Relaxation rate of a birth–death process with stimulated and spontaneous emission

A count n = 0, 1, 2, … rises by one at rate b(n) = 6n/(n + 6) + 0.25(n + 1) (saturating self-activation + stimulated and spontaneous emission) and falls by one at rate d(n) = n (decay). Bound the generator's gap Δ, with no cut-off on n.

Bounds are rounded outwards (lower ones down, upper ones up), and the constant B in Hardy's inequality is rounded up. Percentages come from the printed bounds.

For any observable f, the differences f(n+1) − f(n) decay under a tridiagonal matrix whose row n is −d(n), a(n) = b(n) + d(n+1), −b(n+1). Constants drop out, so its lowest level is Δ. A positive trial vector with successive ratios v(n) gives Chen's Barta-type bound Δ ≥ inf κ(n), κ = a(n) − d(n)/v(n−1) − b(n+1)v(n).
With v = 1, κ = (3n² + 39n − 18)/[4(n + 6)(n + 7)], and runs −3/28, 3/28, 0.25, 0.35, 93/220, 21/44, …. Its least value is at n = 0, and gives no bound.

From π(n+1)/π(n) = b(n)/d(n+1), the equilibrium π runs 0.5407, 0.1352, 0.0917, 0.0688, 0.0516, 0.0377, 0.0265, 0.0180, 0.0118, 0.0074, 0.0045, 0.0027, …, with median 0. Hardy's inequality gives Δ ≥ 1/(4B), where B is the largest product of a tail's probability and the resistance Σ1/(πb) between it and the median. From the unrounded π, the largest is 0.3241 × 12.85 for n ≥ 2. So Δ ≥ 1/(4 × 4.17) ≥ 0.0599.

To force κ ≥ x, take p(n) = b(n+1)v(n) from the pivots p(n) = a(n) − x − b(n)d(n)/p(n−1):
n | b | d | a | p at x = 0.247, rounded down | at 0.248, up
0 | 0.25 | 0 | 1.25 | 1.003 | 1.002
1 | 19/14 | 1 | 47/14 | 1.757 | 1.755
2 | 2.25 | 2 | 5.25 | 2.441 | 2.438
3 | 3 | 3 | 7 | 3.065 | 3.061
4 | 3.65 | 4 | 8.65 | 3.639 | 3.633
5 | 93/22 | 5 | 225/22 | 4.171 | 4.162
6 | 4.75 | 6 | 11.75 | 4.67 | 4.655
7 | 68/13 | 7 | 172/13 | 5.143 | 5.117
8 | 159/28 | 8 | 411/28 | 5.598 | 5.553
9 | 6.1 | 9 | 16.1 | 6.045 | 5.966
10 | 6.5 | 10 | 17.5 | 6.5 | 6.357
11 | 117/17 | 11 | 321/17 | 6.988 | 6.726
12 | 7.25 | 12 | 20.25 | 7.553 | 7.068
13 | 289/38 | 13 | 821/38 | 8.268 | 7.37
14 | 7.95 | 14 | 22.95 | – | 7.601
15 | 58/7 | 15 | 170/7 | – | 7.687
16 | 379/44 | 16 | 1127/44 | – | 7.437
17 | 411/46 | 17 | 1239/46 | – | 6.264
18 | 9.25 | 18 | 28.25 | – | 1.422
19 | 9.56 | 19 | 29.56 | – | −98.42
As p(13) ≥ b(14), continue with v = 1. Then κ(14 + j) − 0.247 ≥ (503j² + 20623j + 175260)/[1000(j + 20)(j + 21)] ≥ 0, so Δ ≥ 0.247. The pivot −98.42 shows that a finite block has a level at or below 0.248, so Δ ≤ 0.248.

The same two tests, with x optimized:
pivots kept | tail v | Δ ≥ | Δ ≤ | width over the best upper bound | seconds
3 | 1 | 0.0946 | 0.528 | 175% | 0.1
7 | 1 | 0.228 | 0.295 | 27% | 0.1
10 | 1 | 0.2446 | 0.260 | 6.2% | 0.09
14 | 1 | 0.24750 | 0.2491 | 0.65% | 0.09
17 | 1 | 0.247687 | 0.24791 | 0.090% | 0.1
21 | 1 | 0.247708 | 0.247722 | 0.0057% | 0.1
24 | 1 | 0.247709 | 0.247711 | <0.001% | 0.1

So 0.247709 ≤ Δ ≤ 0.247711, a width of under 0.001% of the upper bound. Hardy reaches 24% of that bound. The test function n has ⟨b⟩/Var n ≈ 1.48/5.24, about 1.14 times that bound (uncertified).